Bose–Hubbard model on the honeycomb bilayer at fixed chemical potential: moment bootstrap

Each site of the infinite honeycomb bilayer (one layer directly above the other) holds any number of bosons, n = b†b. A site has 3 in-plane bonds and 1 interlayer bond.
H = −Σ_in-plane (b_i†b_j + h.c.) − ½ Σ_interlayer (b_i†b_j + h.c.) + 3 Σ n_i(n_i − 1) − ½ Σ n_i.
Bound e, the lowest energy per site over all particle numbers.

Bounds and proved ranges are rounded outwards (lower ends down, upper ends up). Gaps come from the rounded bounds.

For a first lower bound, dropping (b_i − b_j)†(b_i − b_j) ≥ 0 from every bond leaves 3n(n − 1) − 4n on each site. For n = 0, 1, 2, … this convex function starts 0, −4, −2, 6, so e ≥ −4.

Trial states give the upper bounds −2.051 from a mean-field product with ⟨n⟩ = 0.94 and |⟨b⟩| = 0.89; −2.086 from a product of clusters of 4 sites.

The bootstrap works with the moments of a large periodic lattice's ground state, which stays a ground state when averaged over the space group, complex conjugation and the global phase. Let 1 be a neighbour of site 0 across an in-plane bond and 2 be a neighbour across an interlayer bond, and average over the choices. Then
e = −½⟨n⟩ + 3⟨b†²b²⟩ − 3⟨b₀†b₁⟩ − ½⟨b₀†b₂⟩.
Minimizing this under constraints that the ground state obeys gives a lower bound. For any operators O, the matrix ⟨O†O′⟩ is positive (positivity), and ⟨[H, O]⟩ = 0 (stationarity). As no O can lower the energy, the matrix G(O, O′) = ½⟨O†[H, O′] + O′†[H, O]⟩ is positive too (stability). For example,
G(b, b) = ½⟨n⟩ − 6⟨b†²b²⟩ + 3⟨b₀†b₁⟩ + ½⟨b₀†b₂⟩
G(b†, b†) = −1/2 + (23/2)⟨n⟩ + 6⟨b†²b²⟩ − 3⟨b₀†b₁⟩ − ½⟨b₀†b₂⟩
G(n, n) = 3⟨b₀†b₁⟩ + ½⟨b₀†b₂⟩
G(b², b²) = −5⟨b†²b²⟩ − 12⟨b†³b³⟩ + 6⟨b₀†²b₀b₁⟩ + ⟨b₀†²b₀b₂⟩
G(b†b², b†b²) = −(11/2)⟨b†²b²⟩ − (35/2)⟨b†³b³⟩ − 6⟨b†⁴b⁴⟩ + 6⟨b₀†²b₀b₁⟩ + ⟨b₀†²b₀b₂⟩ + 3⟨b₀†³b₀²b₁⟩ + ½⟨b₀†³b₀²b₂⟩
G(b†², b†²) = 10 + 92⟨n⟩ + 77⟨b†²b²⟩ + 12⟨b†³b³⟩ − 12⟨b₀†b₁⟩ − 2⟨b₀†b₂⟩ − 6⟨b₀†²b₀b₁⟩ − ⟨b₀†²b₀b₂⟩
G(b, b†b²) = −(11/2)⟨b†²b²⟩ − 6⟨b†³b³⟩ + 3⟨b₀†²b₀b₁⟩ + ½⟨b₀†²b₀b₂⟩

The first rung is positivity for the operators 1, b₀², b₀³, and b, b† and n on site 0 and its 4 neighbours. Later rungs add stationarity and stability, which grow with the moments in use, and these groups of operators with their adjoints (not counting any that the first rung has):
hops (8 operators): b_i†b_j, n_j on bonds at site 0
far (48 operators): b within three steps
two-step (30 operators): b_i†b_k for two-step paths that contain site 0
cubics (42 operators): b_i, n_i b_i, n_i b_j, b_i†b_j² on the hops' bonds
pairs (17 operators): b_i², b_i b_j there
quartics (25 operators): b_i†²b_i², b_i†²b_i b_j, n_i n_j there
integers: ⟨O†(n₀ − m)(n₀ − m − 1)O′⟩ is positive, for m = 0…3 and O of degree 2 or less
Each dual certificate is checked in interval arithmetic. Its residual is controlled by a priori bounds ⟨b†ᵏbᵏ⟩ ≤ 1.7, 1.2, 1.1, 1.1, … for k = 1, 2, …, which follow from G(bᵏ, bᵏ) ≥ 0.

Each row keeps the earlier constraints. Where there was a choice, the first column shows the gap that each candidate would leave, and the best was taken. Gaps to −2.086 are relative to the size of the best trial state's hopping energy, which is 2.78.
gap if added | added | moments | largest matrix | e ≥ | gap | seconds (other candidates excluded)
– | first rung | 11 | 6 | −4.084 | 72% | 0.03
– | stationarity and stability | 18 | 6 | −4.084 | 72% | 0.03
hops 17%, far 72%, two-step 38%, cubics 17%, pairs 72%, quartics 61%, integers 69% | cubics | 76 | 26 | −2.558 | 17% | 0.07
hops 11%, far 15%, two-step 13%, pairs 15%, quartics 12%, integers 13% | hops | 103 | 26 | −2.401 | 11% | 0.09
far 11%, two-step 9.0%, pairs 11%, quartics 9.4%, integers 10% | two-step | 197 | 44 | −2.335 | 9.0% | 0.2
far 7.9%, pairs 8.1%, quartics 6.4%, integers 7.4% | quartics | 505 | 69 | −2.265 | 6.4% | 0.9
far 4.9%, pairs 6.3%, integers 6.3% | far | 857 | 69 | −2.223 | 4.9% | 3
pairs 4.8%, integers 4.8% | integers | 871 | 69 | −2.219 | 4.8% | 4
– | pairs | 871 | 69 | −2.219 | 4.8% | 4
The last rung has 104 stationarity equations. Its gap is 10% without stability, 6.7% without cubics, 6.4% without two-step, 6.3% without far, 6.2% without quartics, 6.2% without hops, 4.9% without stationarity and still 4.8% without integers or without pairs.

Some optimal moments of the first and last rungs follow. They are uncertified, and quantities at an optimum use their unrounded values. Extremizing a moment on the last rung, with the energy held below the best trial state's, proves a range for it. A dash marks a first-rung moment that isn't in e.
moment | first rung | last rung | proved range
⟨n⟩ | 1.17 | 0.96 | 0.86 to 1.06
⟨b†²b²⟩ | 0.19 | 0.37 | 0.25 to 0.46
⟨b₀†b₁⟩ | 1.17 | 0.82 | 0.69 to 0.88
⟨b₀†b₂⟩ | 1.17 | 0.79 | 0.44 to 0.88
⟨n₀n₁⟩ | – | 0.86 | 0.66 to 1.04
⟨b†³b³⟩ | – | 0.062 | 0.025 to 0.090
At the last optimum, G(b, b†b²)² ≤ G(b, b) G(b†b², b†b²) reads 0.619² ≤ 1.10 × 0.899. The bounds leave open whether the density is exactly 1. In all, −2.219 ≤ e ≤ −2.086. Fitted to the last rung's moments, the operator A ≈ b₀ + 0.94n₀b₀ − 0.41 Σ_in-plane b_j − 0.21 Σ_interlayer b_j + 0.024n₀ Σ_in-plane b_j + 0.019n₀ Σ_interlayer b_j − 0.1 Σ_in-plane n_j b_j − 0.053 Σ_interlayer n_j b_j has ⟨A†A⟩ = 0.0019 before rounding, against 0.96 for its first term alone, so its square is a nearly tight constraint.

With stationarity, stability, cubics, hops and two-step added, at other chemical potentials:
coefficient of Σ n | e ≥ | trial state's e | ⟨n⟩
5/2 | −0.229 | −0.154 | 0.16 to 0.49
1 | −1.07 | −0.87 | 0.43 to 0.87
−2 | −4.00 | −3.70 | 0.91 to 1.41
−7/2 | −6.06 | −5.72 | 1.18 to 1.67